The 5fδ level of LiH³⁺ at R = 8 bohr

An electron in ℝ³ has H = −½Δ − 3/r_A − 1/r_B in atomic units, with A and B fixed 8 apart. In ξ = (r_A+r_B)/8 and η = (r_B−r_A)/8, 5fδ has axial angular momentum m = 2, one node in ξ and one node in η. We enclose the 5fδ eigenvalue E.

Bounds are rounded outwards (lower ones down, upper ones up). Gaps and percentages come from the printed numbers, unless stated otherwise.

At R = 0 the level is the 5f state of charge 4, at −8/25. 4dδ and 5fδ never cross, so at large R they end at −9/32 (n = 4 on A) and −9/50 (n = 5 on A), 5fδ with parabolic numbers n₁ = 1, n₂ = 1.

With E = −(1/32)p², 2r_Ar_B(H−E) splits into
X = −∂(ξ²−1)∂ + 4/(ξ²−1) + p²(ξ²−1) − 32ξ on ξ > 1 and Y = −∂(1−η²)∂ + 4/(1−η²) + p²(1−η²) − 16η on |η| < 1.
Let α be X's second eigenvalue, and β Y's second. Both grow with p, and they cancel at the p of 5fδ. So any p and λ with α ≥ λ ≥ −β prove E ≥ −(1/32)p², and the reverse inequalities prove the reverse.

For a lower bound take p = 2.99 and λ = −17.6, and put ν = 32/2p = 1600/299 and x = 5.98(ξ−1). Expand in Laguerre functions, f = x e^(−x/2) Σ cₖLₖ⁽²⁾(x), whose squared norms go as the binomials C(k+2,2). X is the diagonal 11.96(k+3/2) − ν(ν−1) − 32, plus D†D with D = x d/dx + x/2 − 1301/299, minus 11.96/(x+11.96). D†D is a sum of squares that link neighbouring k. The last term is −1 plus more squares, since f²x/(x+11.96) is the minimum of (f−d)² + xd²/11.96 over a second series d with coefficients dₖ. Dropping the squares that reach k ≥ 4 can only lower X + 17.6. It leaves a diagonal tail ≥ 27.0 and this form, exact in the proof and rounded here:
−20.74c₀² − 26.35c₁² + 19.06c₂² + 151.4c₃² + (3.351c₀ + 3c₁)² + 3(2.351c₁ + 4c₂)² + 6(1.351c₂ + 5c₃)² + (c₀ − d₀)² + 3(c₁ − d₁)² + 6(c₂ − d₂)² + 10(c₃ − d₃)² + 0.2508(d₀ − d₁)² + 1.003(d₁ − d₂)² + 2.508(d₂ − d₃)².
Gaussian elimination, here and below on the exact form, gives the pivots 1.25 (d₀), −9.31 (c₀), 4.21 (d₁), 10.6 (c₁), 9.22 (d₂), 7.40 (c₂), 11.7 (d₃), 87.9 (c₃). Each negative one counts an eigenvalue under λ, and with one negative pivot, α ≥ −17.6.

On series Σ (2l+1)uₗPₗ⁽²⁾(η) of associated Legendre functions, Y − 17.6 has the form Σ C(l+2,4)[(2l+1)(l²+l−33.6)uₗ² + 16(l+3)(uₗ−uₗ₊₁)² + 8.9401(l+3)(l+4)(uₗ−uₗ₊₂)²/(2l+3)]. Dropping the squares that reach l ≥ 9 leaves a tail ≥ 56.4 and this symmetric 7×7 band matrix:
l | diagonal | to l+1 | to l+2 | pivot
2 | −19.69 | −80 | −38.31 | −19.7
3 | 12.60 | −480 | −208.6 | 338
4 | 1045 | −1680 | −682.7 | 808
5 | 6716 | −4480 | −1733 | 2212
6 | 26642 | −10080 | −3755 | 9418
7 | 74309 | −20160 | – | 49586
8 | 161003 | – | – | 145795
With one negative pivot, β ≥ 17.6 and E ≥ −(1/32)(2.99)² ≥ −0.2794.

For an upper bound keep every square, but set the coefficients with k ≥ 4 or l ≥ 9 to zero, which can only raise α and β. At p = 2.97, λ = −17.8 and ν = 1600/297, X + 17.8 gives
−21.01c₀² − 27.40c₁² + 16.47c₂² + 146.3c₃² + (3.387c₀ + 3c₁)² + 3(2.387c₁ + 4c₂)² + 6(1.387c₂ + 5c₃)² + 10(0.3872c₃)² + (c₀ − d₀)² + 3(c₁ − d₁)² + 6(c₂ − d₂)² + 10(c₃ − d₃)² + 0.2525(d₀ − d₁)² + 1.010(d₁ − d₂)² + 2.525(d₂ − d₃)² + 5.051d₃²,
with pivots 1.25 (d₀), −9.34 (c₀), 4.22 (d₁), 10.3 (c₁), 9.24 (d₂), 0.654 (c₂), 15.2 (d₃), −2552 (c₃), so α < −17.8. Y − 17.8 gives Σ C(l+2,4)[(2l+1)(l²+l−33.8)uₗ² + 16(l+3)(uₗ−uₗ₊₁)² + 8.8209(l+3)(l+4)(uₗ−uₗ₊₂)²/(2l+3)]:
l | diagonal | to l+1 | to l+2 | pivot
2 | −21.20 | −80 | −37.80 | −21.2
3 | 2.821 | −480 | −205.8 | 305
4 | 1008 | −1680 | −673.6 | 702
5 | 6613 | −4480 | −1710 | 1292
6 | 26400 | −10080 | −3705 | −5047
7 | 81100 | −20160 | – | 146118
8 | 210068 | – | – | 212486
With 2 negative pivots, β < 17.8 and E < −0.2756.

Keeping N Laguerre and L Legendre terms, and tuning p, gives these bounds on E. The spreads are the distances between the two bounds on α, and on β, at the true p.
N | L | α spread | β spread | lower | upper | gap/(−E) | time
0 | 0 | – | – | −0.654 | none | – | 6 ms
3 | 3 | 0.3 | 7 | −0.323 | −0.263 | 22% | 8 ms
3 | 5 | 0.3 | 1 | −0.288 | −0.276 | 4.3% | 7 ms
4 | 7 | 0.0007 | 0.009 | −0.277727 | −0.277653 | 0.027% | 8 ms
4 | 9 | 0.0007 | 2×10⁻⁵ | −0.2776621 | −0.2776563 | 0.0021% | 8 ms
5 | 9 | 3×10⁻⁶ | 2×10⁻⁵ | −0.27765891 | −0.27765873 | 6.5×10⁻⁵% | 8 ms
6 | 11 | 4×10⁻⁸ | 2×10⁻⁸ | −0.27765875069 | −0.27765875025 | 1.6×10⁻⁷% | 9 ms
The first row, with no squares, solves 10p + 16/p − 256/p² = 37. With long cuts but one whole group of squares omitted, the bound is −0.433 without 16(1−η) (56% too low), −0.350 without p²(1−η²) (26% too low), −0.335 without D†D (21% too low) and −0.2798 without the differences of the dₖ (0.77% too low).

Uncertified, the eigenfunctions of X and Y for 5fδ have ⟨ξ⟩ = 1.948, ⟨ξ²⟩ = 4.343, ⟨η⟩ = 0.180 and ⟨η²⟩ = 0.234. So ⟨1/r_A⟩ = (1/4)(1.948 + 0.180)/(4.343 − 0.234) = 0.129, ⟨1/r_B⟩ = (1/4)(1.948 − 0.180)/(4.343 − 0.234) = 0.108. Their unrounded values give ⟨−½Δ⟩ = 0.218 and, by the virial theorem, dE/dR = 0.0074.

Going through the components of 5f, cuts that reach a gap of 0.01% before rounding give:
level | ξ, η nodes | p | N | L | E
5fσ | 1, 3 | 3.5 | 4 | 10 | [−0.38072, −0.38068]
5fπ | 1, 2 | 3.1 | 5 | 9 | [−0.30751, −0.30750]
5fδ | 1, 1 | 3.0 | 4 | 8 | [−0.27767, −0.27765]
5fφ | 1, 0 | 2.9 | 4 | 6 | [−0.26202, −0.26199]
This proves 5fσ < 5fπ < 5fδ < 5fφ.